Positive operators on three qubits: is (A + B)² ≥ A²?

X, Y, Z are Pauli matrices, and a string is a product of them. Show that A and B are nonnegative, and decide whether (A + B)² ≥ A², as it would be for numbers.
  (a) A = 6 − Z₁ − X₂ − 4X₂X₃; B = 5 + 4Z₂ + Y₁Y₂
  (b) A = 7 + 3Z₁ + 3X₂ + X₂X₃; B = 6 − 4Z₂ − 4Y₁Y₂
  (c) A = 9 − 4Z₁ − 4X₂ + X₂X₃; B = 6 − 4Z₂ − 2Y₁Y₂
  (d) A = 9 − Z₁ + 4X₂ − 4X₂X₃; B = 5 + Z₂ − 4Y₁Y₂

Bounds are rounded outwards (lower ones down, upper ones up).

(a) A sum Σ aP of mutually anticommuting strings squares to Σ a², so it is at least −√(Σ a²). Splitting the terms into such groups,
  −Z₁ − X₂ − 4X₂X₃ ≥ −6 (term by term)
and A ≥ 0. Likewise
  4Z₂ + Y₁Y₂ ≥ −√(16 + 1) = −√17
and B ≥ 5 − √17 ≥ 0.87. If A and B commuted, that would settle it. But AB − BA = 2iX₁Y₂ + 8iY₂ − 2iY₁Z₂ + 32iY₂X₃ − 8iY₁Z₂X₃.

Anticommuting pairs drop out of the symmetric product: AB + BA = 60 − 8Z₁Z₂ − 10Z₁ − 10X₂ − 40X₂X₃ + 48Z₂ + 12Y₁Y₂, and B² = 42 + 40Z₂ + 10Y₁Y₂. The question is whether M = (A + B)² − A² = AB + BA + B² = 102 + 2H is nonnegative, where H = −4Z₁Z₂ − 5Z₁ − 5X₂ − 20X₂X₃ + 44Z₂ + 11Y₁Y₂.

Take the state (unnormalized, with Z = 1 on ↑):
  |↑↑↑⟩ + |↑↑↓⟩ + 3|↑↓↑⟩ + 3|↑↓↓⟩ + |↓↓↑⟩ + |↓↓↓⟩ on sites 1, 2 and 3, with ⟨Z₁⟩ = 9/11, ⟨X₂⟩ = ⟨X₂X₃⟩ = 6/11, ⟨Z₂⟩ = −9/11, ⟨Y₁Y₂⟩ = −2/11, ⟨Z₁Z₂⟩ = −7/11
This gives ⟨H⟩ = −4·(−7/11) − 5·(9/11) − 5·(6/11) − 20·(6/11) + 44·(−9/11) + 11·(−2/11) = −585/11 ≤ −53.1818. Then ⟨M⟩ = 102 + 2·(−585/11) = −48/11 ≤ −4.3636, so the inequality is false. M's least eigenvalue (uncertified) is about −4.614.

(b) Grouping the terms,
  3Z₁ + 3X₂ + X₂X₃ ≥ −7 (term by term)
and A ≥ 0. Likewise
  −4Z₂ − 4Y₁Y₂ ≥ −√(16 + 16) = −4√2
and B ≥ 6 − 4√2 ≥ 0.34. But AB − BA = 24iX₁Y₂ + 24iY₂ − 24iY₁Z₂ + 8iY₂X₃ − 8iY₁Z₂X₃.

Now AB + BA = 84 − 24Z₁Z₂ + 36Z₁ + 36X₂ + 12X₂X₃ − 56Z₂ − 56Y₁Y₂, and B² = 68 − 48Z₂ − 48Y₁Y₂. The question is whether M = AB + BA + B² = 152 + 4H is nonnegative, where H = −6Z₁Z₂ + 9Z₁ + 9X₂ + 3X₂X₃ − 26Z₂ − 26Y₁Y₂.

Take these blocks side by side:
  2|↑↑⟩ + |↑↓⟩ + 4|↓↑⟩ − 2|↓↓⟩ on sites 1 and 2, with ⟨Z₁⟩ = −3/5, ⟨X₂⟩ = −12/25, ⟨Z₂⟩ = 3/5, ⟨Y₁Y₂⟩ = 16/25, ⟨Z₁Z₂⟩ = −9/25
  |↑⟩ + |↓⟩ on site 3, with ⟨X₃⟩ = 1
A term's mean is the product of its parts' means in the blocks. This gives ⟨H⟩ = −6·(−9/25) + 9·(−3/5) + 9·(−12/25) + 3·(−12/25) − 26·(3/5) − 26·(16/25) = −41.24. Then ⟨M⟩ = 152 + 4·(−41.24) = −12.96, so the inequality is false. M's least eigenvalue is about −13.133.

(c) Grouping the terms,
  −4Z₁ − 4X₂ + X₂X₃ ≥ −9 (term by term)
and A ≥ 0. Likewise
  −4Z₂ − 2Y₁Y₂ ≥ −√(16 + 4) = −2√5
and B ≥ 6 − 2√5 ≥ 1.52. But AB − BA = −16iX₁Y₂ − 32iY₂ + 16iY₁Z₂ + 8iY₂X₃ − 4iY₁Z₂X₃.

Now AB + BA = 108 + 32Z₁Z₂ − 48Z₁ − 48X₂ + 12X₂X₃ − 72Z₂ − 36Y₁Y₂, and B² = 56 − 48Z₂ − 24Y₁Y₂. The question is whether M = AB + BA + B² = 164 + 4H is nonnegative, where H = 8Z₁Z₂ − 12Z₁ − 12X₂ + 3X₂X₃ − 30Z₂ − 15Y₁Y₂.

Take these blocks side by side:
  6|↑↑⟩ + 2|↑↓⟩ + |↓↑⟩ − |↓↓⟩ on sites 1 and 2, with ⟨Z₁⟩ = 19/21, ⟨X₂⟩ = 11/21, ⟨Z₂⟩ = ⟨Z₁Z₂⟩ = 16/21, ⟨Y₁Y₂⟩ = 8/21
  |↑⟩ − |↓⟩ on site 3, with ⟨X₃⟩ = −1
This gives ⟨H⟩ = 8·(16/21) − 12·(19/21) − 12·(11/21) + 3·(11/21)·(−1) − 30·(16/21) − 15·(8/21) = −865/21 ≤ −41.1904. Then ⟨M⟩ = 164 + 4·(−865/21) = −16/21 ≤ −0.7619, so the inequality is false. M's least eigenvalue is about −1.158.

(d) Grouping the terms,
  −Z₁ + 4X₂ − 4X₂X₃ ≥ −9 (term by term)
and A ≥ 0. Likewise
  Z₂ − 4Y₁Y₂ ≥ −√(1 + 16) = −√17
and B ≥ 5 − √17 ≥ 0.87. But AB − BA = −8iX₁Y₂ − 8iY₂ − 32iY₁Z₂ + 8iY₂X₃ + 32iY₁Z₂X₃.

Now AB + BA = 90 − 2Z₁Z₂ − 10Z₁ + 40X₂ − 40X₂X₃ + 18Z₂ − 72Y₁Y₂, and B² = 42 + 10Z₂ − 40Y₁Y₂. The question is whether M = AB + BA + B² = 132 + 2H is nonnegative, where H = −Z₁Z₂ − 5Z₁ + 20X₂ − 20X₂X₃ + 14Z₂ − 56Y₁Y₂.

Take these blocks side by side:
  4|↑↑⟩ − 5|↑↓⟩ − 2|↓↑⟩ − 2|↓↓⟩ on sites 1 and 2, with ⟨Z₁⟩ = 33/49, ⟨X₂⟩ = −32/49, ⟨Z₂⟩ = ⟨Z₁Z₂⟩ = −9/49, ⟨Y₁Y₂⟩ = 36/49
  |↑⟩ − |↓⟩ on site 3, with ⟨X₃⟩ = −1
This gives ⟨H⟩ = 9/49 − 5·(33/49) + 20·(−32/49) − 20·(−32/49)·(−1) + 14·(−9/49) − 56·(36/49) = −3578/49 ≤ −73.0204. Then ⟨M⟩ = 132 + 2·(−3578/49) = −688/49 ≤ −14.0408, so the inequality is false. M's least eigenvalue is about −14.260.